Band bottom of a centred rectangular array of quantum dots with plane group cm

A particle in the infinite continuum has H = −∇²/(4π²) + V. The cell is spanned by perpendicular vectors of lengths 1 and 1.25, with the extra translation (1/2, 1/2). With centres in fractional coordinates, V = −1 in a disc of radius 0.27 centred at (0, 0.45); V = −0.6 in a disc of radius 0.13 centred at (0, 0); and V = 0 elsewhere. Bound its least energy E₀.

Bounds are rounded outwards (lower ones down, upper ones up), and each term in a sum's upper bound is rounded up. Percentage widths come from the printed numbers.

The discs fill f = 2×π×0.27²/1.25 ≈ 0.3664354 and 2×π×0.13²/1.25 ≈ 0.08495 of the cell. So ⟨V⟩ ≈ −0.417405, its variance is σ² ≈ 0.2228, and −1 ≤ E₀ ≤ −0.4174. Wave vectors are listed in the reciprocal basis, so exp(2πi G·r) is periodic for integers G = (h, j) with h + j even, and |G|² = h² + 0.64j². The ground state is periodic, and every wave but the constant has kinetic energy t = |G|² ≥ 1.64. Temple's bound is ⟨V⟩ − σ²/(1.64 − 1 − ⟨V⟩) ≥ −0.629. Capping all those t at 1.64 lowers H to 1.64 + V minus 1.64 times the projector on the constant. So E is a lower bound if 1.64 + V − E is positive, with harmonic mean at least 1.64. At E = −0.5553 that mean is 1/(0.3664354/1.1953 + 0.08495/1.5953 + 0.5486146/2.1953) ≈ 1.64010.

The Fourier coefficients are V(G) = Σ V f F S, where F = 2J₁(x)/x at x = 2π|G| × radius, and S is the mean of exp(−2πi G·r) over the centres. Let w sum |V(G)|² over a set of equivalent G, so that by Parseval the w total σ². Off the constant, H ≥ t − 1, so by the Schur complement any E below 0.64 with Σ w/(t − 1 − E) ≤ ⟨V⟩ − E is a lower bound. Try E = −0.5251, with F and w calculated from unrounded values:

G | count | t | x | F | S | w | w/(t − 0.4749) ≤
(1, 1) | 4 | 1.64 | 2.17, 1.05 | 0.515, 0.869 | −0.951 − 0.309i, 1 | 0.08681 | 0.07451
(0, 2) | 2 | 2.56 | 2.71, 1.31 | 0.322, 0.801 | 0.809 + 0.588i, 1 | 0.04680 | 0.02245
(2, 0) | 2 | 4 | 3.39, 1.63 | 0.107, 0.702 | 1, 1 | 0.011282 | 0.00321
(2, 2) | 4 | 6.56 | 4.35, 2.09 | −0.086, 0.544 | 0.809 + 0.588i, 1 | 0.00138 | 0.00023
(1, 3) | 4 | 6.76 | 4.41, 2.12 | −0.093, 0.533 | −0.588 − 0.809i, 1 | 0.01200 | 0.00191
(3, 1) | 4 | 9.64 | 5.27, 2.54 | −0.131, 0.385 | −0.951 − 0.309i, 1 | 0.01795 | 0.00196
(0, 4) | 2 | 10.24 | 5.43, 2.61 | −0.127, 0.357 | 0.309 + 0.951i, 1 | 0.00394 | 0.00041
(2, 4) | 4 | 14.24 | 6.40, 3.08 | −0.057, 0.200 | 0.309 + 0.951i, 1 | 0.00161 | 0.00012

The remaining 0.0410, or 18% of σ², has t ≥ 14.76 and adds at most 0.00288. The total, 0.10768, is under ⟨V⟩ − E ≥ 0.10769, so E₀ ≥ −0.5251, which beats −0.5553.

Now keep all waves below t = Λ, and write [g] for a function's matrix in them. Schur's bound subtracts ([V²] − [V]²)/(Λ − 1 − E) from [V]. Capping the kinetic energy at Λ replaces [V] by [1/(Λ + V − E)]⁻¹ − Λ + E, since a positive g is at least [1/g]⁻¹. Either way, E is a lower bound if t plus that matrix has no eigenvalue below E.

waves | Λ | Ritz (upper) | Schur | capped | width/(⟨V⟩ − E₀) | time
1 | 1.64 | −0.41 | −0.60 | −0.56 | 172% | 3 ms
9 | 6.56 | −0.5005 | −0.5113 | −0.5106 | 12% | 4 ms
23 | 14.2 | −0.5033 | −0.5064 | −0.5063 | 3.4% | 5 ms
67 | 36 | −0.50415 | −0.50485 | −0.50484 | 0.79% | 13 ms
199 | 102 | −0.50432 | −0.50448 | −0.50448 | 0.18% | 0.1 s
593 | 306 | −0.504363 | −0.504393 | −0.504393 | 0.034% | 1.9 s

So −0.504393 ≤ E₀ ≤ −0.504363. From 67 waves on, the width falls about as Λ^−1.5. The Ritz state has kinetic energy 0.091, and 56% and 5.3% of its weight in the two sets of discs, which fill 37% and 8.5%.

Second-order perturbation theory has Σw/t ≈ 0.05293 + 0.01828 + 0.00282 + 0.00021 + 0.00178 + 0.00186 + 0.00038 + 0.00011, plus at most 0.00278. Its energy, in [−0.4986, −0.4957], is provably too high.

At other strengths:

V scaled by | ⟨V⟩ | capped, one wave | E₀ from 199 waves
−1 | 0.4174 | 0.2998 | [0.34849, 0.34866]
0.25 | −0.1044 | −0.1130 | [−0.10947, −0.10945]
1 | −0.4174 | −0.5553 | [−0.50448, −0.50432]
4 | −1.6696 | −3.1568 | [−2.8746, −2.8732]